Random pinning in a harmonic zigzag chain: the zero-point energy

Atoms of mass 1 on the infinite zigzag chain (short bonds join i to i + 1, and long bonds i to i + 2) have one displacement x each. A site has 2 short bonds and 2 long bonds. A bond costs ½K(x_i − x_j)², with K = 4 (short) and 1 (long), and each site has a tether 8x². Independently, with probability 1/2, each tether has its stiffness multiplied by 9.
Bound the quantum ground-state energy per atom, e, with ħ = 1.

Bounds and ranges, including those in percent, are rounded outwards (lower ends down, upper ends up). Gaps and other percentages come from the printed bounds.

Let ξ = 1 or 9 be the factor on a tether's stiffness, so that ξ_k = ⟨ξᵏ⟩ = 5, 41, 365, 3281. With D the force-constant matrix in mass-weighted coordinates, e = ½ tr √D per atom. This is 2.532093 to 2.532094 if every ξ = 1, and 6.203713 to 6.203714 if every ξ = 9. It is jointly concave in the ξ's and, as a trace norm, jointly convex in their square roots. By Jensen's inequality, the uniform crystal with ξ = 5 gives e ≤ 4.741, and that with ξ = 4 = ⟨√ξ⟩² gives e ≥ 4.297. Raising one ξ lowers D^(−1/2), and with it the slope of e in any other, so e is also concave in the probability. Two pure domains thus give e ≥ 1/2 × 2.532093 + 1/2 × 6.203713 ≥ 4.367.

At most μ₀ = 1 mode per atom can have ω > 0. The moments μ_k = tr Dᵏ per atom are sums over closed walks on the atoms. Staying has the weight (10 + 16ξ)/m, and stepping along a bond −K/m. Using one tether j times brings a factor ξ_j:
μ₁ = 10 + 16ξ₁ = 90
μ₂ = 134 + 320ξ₁ + 256ξ₂ = 12230
μ₃ = 1924 + 6432ξ₁ + 7680ξ₂ + 4096ξ₃ = 1844004
μ₄ = 28486 + 123136ξ₁ + 188416ξ₂ + 17408ξ₁² + 163840ξ₃ + 65536ξ₄ = 283629638

Now 2e sums ω over the modes, and μ_k sums ω²ᵏ. By Hölder's inequality, e ≤ ½√(μ₀μ₁) ≤ 4.7435 and e ≥ ½√(μ₁³/μ₂) ≥ 3.8602. Polynomials that are nonnegative for ω ≥ 0 and have no odd power beyond ω, summed over the modes, do better:
(ω − 5)²(ω − 12)²(ω² + 34ω + 349) = ω⁶ − 398ω⁴ + 76981ω² − 589560ω + 1256400 ≥ 0, so 1179120e ≤ 1256400μ₀ + 76981μ₁ − 398μ₂ + μ₃, or e ≤ 4.3772.
ω(ω − 6)²(ω − 12)²(11ω³ + 396ω² + 5004ω + 23328) = 11ω⁸ − 4104ω⁶ + 532656ω⁴ − 34525440ω² + 120932352ω ≥ 0, so 241864704e ≥ 34525440μ₁ − 532656μ₂ + 4104μ₃ − 11μ₄, or e ≥ 4.3031.

Such polynomials with n double roots need the moments up to μ_2n, and the best roots are Gauss nodes. The moments are exact, from an expansion in the fluctuations of ξ with the listed number of terms.
n | μ_2n/μ_(2n−1) | terms | e ≥ | e ≤ | gap/upper bound | seconds from n − 1 to n
2 | 154 | 18 | 4.3547 | 4.3733 | 0.43% | 0.003
3 | 155 | 50 | 4.3655 | 4.3716 | 0.14% | 0.003
4 | 155 | 126 | 4.370461 | 4.370697 | 0.0054% | 0.004
5 | 155 | 297 | 4.370603 | 4.370687 | 0.0019% | 0.006
6 | 155 | 681 | 4.370676 | 4.370680 | 0.000092% | 0.008
In all, 4.370676 ≤ e ≤ 4.370680.

The random mixture lies 0.063% to 0.064% above two pure domains. At other probabilities, with n = 15:
probability | μ₁ | μ₂ | e ≥ | e ≤ | excess over domains
0.1 | 38.8 | 3014 | 2.900283 | 2.900284 | 0.035% to 0.036%
0.25 | 58 | 6470 | 3.452117 | 3.452118 | 0.061% to 0.062%
0.75 | 122 | 17990 | 5.287855 | 5.287856 | 0.038% to 0.039%
0.9 | 141.2 | 21446 | 5.837524 | 5.837525 | 0.016% to 0.017%